Relaxation rate of a birth–death process with mate-limited reproduction

A count n = 0, 1, 2, … rises by one at rate b(n) = 3(n + 1) + 6n²/(n + 2) (stimulated and spontaneous emission + mate-limited reproduction) and falls by one at rate d(n) = 2n(n − 1) + 2 min(n, 6) (pairwise competition + service). Bound the generator's gap Δ, with no cut-off on n.

Bounds are rounded outwards (lower ones down, upper ones up), and the constant B in Hardy's inequality is rounded up. Percentages come from the printed bounds.

For any observable f, the differences f(n+1) − f(n) decay under a tridiagonal matrix whose row n is −d(n), a(n) = b(n) + d(n+1), −b(n+1). Constants drop out, so its lowest level is Δ. A positive trial vector with successive ratios v(n) gives Chen's Barta-type bound Δ ≥ inf κ(n), κ = a(n) − d(n)/v(n−1) − b(n+1)v(n).
With v = 1, κ = (4n³ + 11n² − 21n − 30)/[(n + 2)(n + 3)] for n ≥ 6, and runs −3, −1, 2.2, 5.8, 67/7, 94/7, …. Its least value is at n = 0, and gives no bound.

From π(n+1)/π(n) = b(n)/d(n+1), the equilibrium π runs 0.1377, 0.2066, 0.2066, 0.1721, 0.1226, 0.0760, 0.0416, 0.0208, 0.0095, 0.0040, …, with median 2. Hardy's inequality gives Δ ≥ 1/(4B), where B is the largest product of a tail's probability and the resistance Σ1/(πb) between it and the median. From the unrounded π, the largest on each side are 0.1377 × 3.026 for n ≤ 0 and 0.2770 × 0.5775 for n ≥ 4. So Δ ≥ 1/(4 × 0.417) ≥ 0.599.

To force κ ≥ x, take p(n) = b(n+1)v(n) from the pivots p(n) = a(n) − x − b(n)d(n)/p(n−1):
n | b | d | a | p at x = 2.61, rounded down | at 2.62, up
0 | 3 | 0 | 5 | 2.39 | 2.38
1 | 8 | 2 | 16 | 6.695 | 6.658
2 | 15 | 8 | 33 | 12.46 | 12.36
3 | 22.8 | 18 | 54.8 | 19.25 | 18.98
4 | 31 | 32 | 81 | 26.85 | 26.12
5 | 276/7 | 50 | 780/7 | 35.39 | 33.34
6 | 48 | 72 | 144 | 43.73 | 37.73
7 | 170/3 | 96 | 542/3 | 53.65 | 33.87
8 | 65.4 | 124 | 221.4 | 67.63 | −20.65
9 | 816/11 | 156 | 2928/11 | 92.45 | –
10 | 83 | 192 | 315 | – | –
As p(9) ≥ b(10), continue with v = 1. Then κ(10 + j) − 2.61 ≥ (400j³ + 12839j² + 133375j + 445284)/[100(j + 12)(j + 13)] ≥ 0, so Δ ≥ 2.61. The pivot −20.65 shows that a finite block has a level at or below 2.62, so Δ ≤ 2.62.

The same two tests, with x optimized:
pivots kept | tail v | Δ ≥ | Δ ≤ | width over the best upper bound | seconds
2 | 1 | none | 3.70 | – | 0.08
4 | 1 | 1.70 | 2.92 | 47% | 0.09
6 | 1 | 2.526 | 2.690 | 6.3% | 0.1
8 | 1 | 2.6028 | 2.628 | 0.96% | 0.1
10 | 1 | 2.61150 | 2.6145 | 0.11% | 0.1
12 | 1 | 2.61231 | 2.61261 | 0.011% | 0.1
14 | 1 | 2.61237 | 2.61240 | 0.0011% | 0.1

So 2.61237 ≤ Δ ≤ 2.61240, a width of 0.0011% of the upper bound. Hardy reaches 23% of that bound. The test function n has ⟨b⟩/Var n ≈ 20.2/3.71, about 2.08 times that bound (uncertified).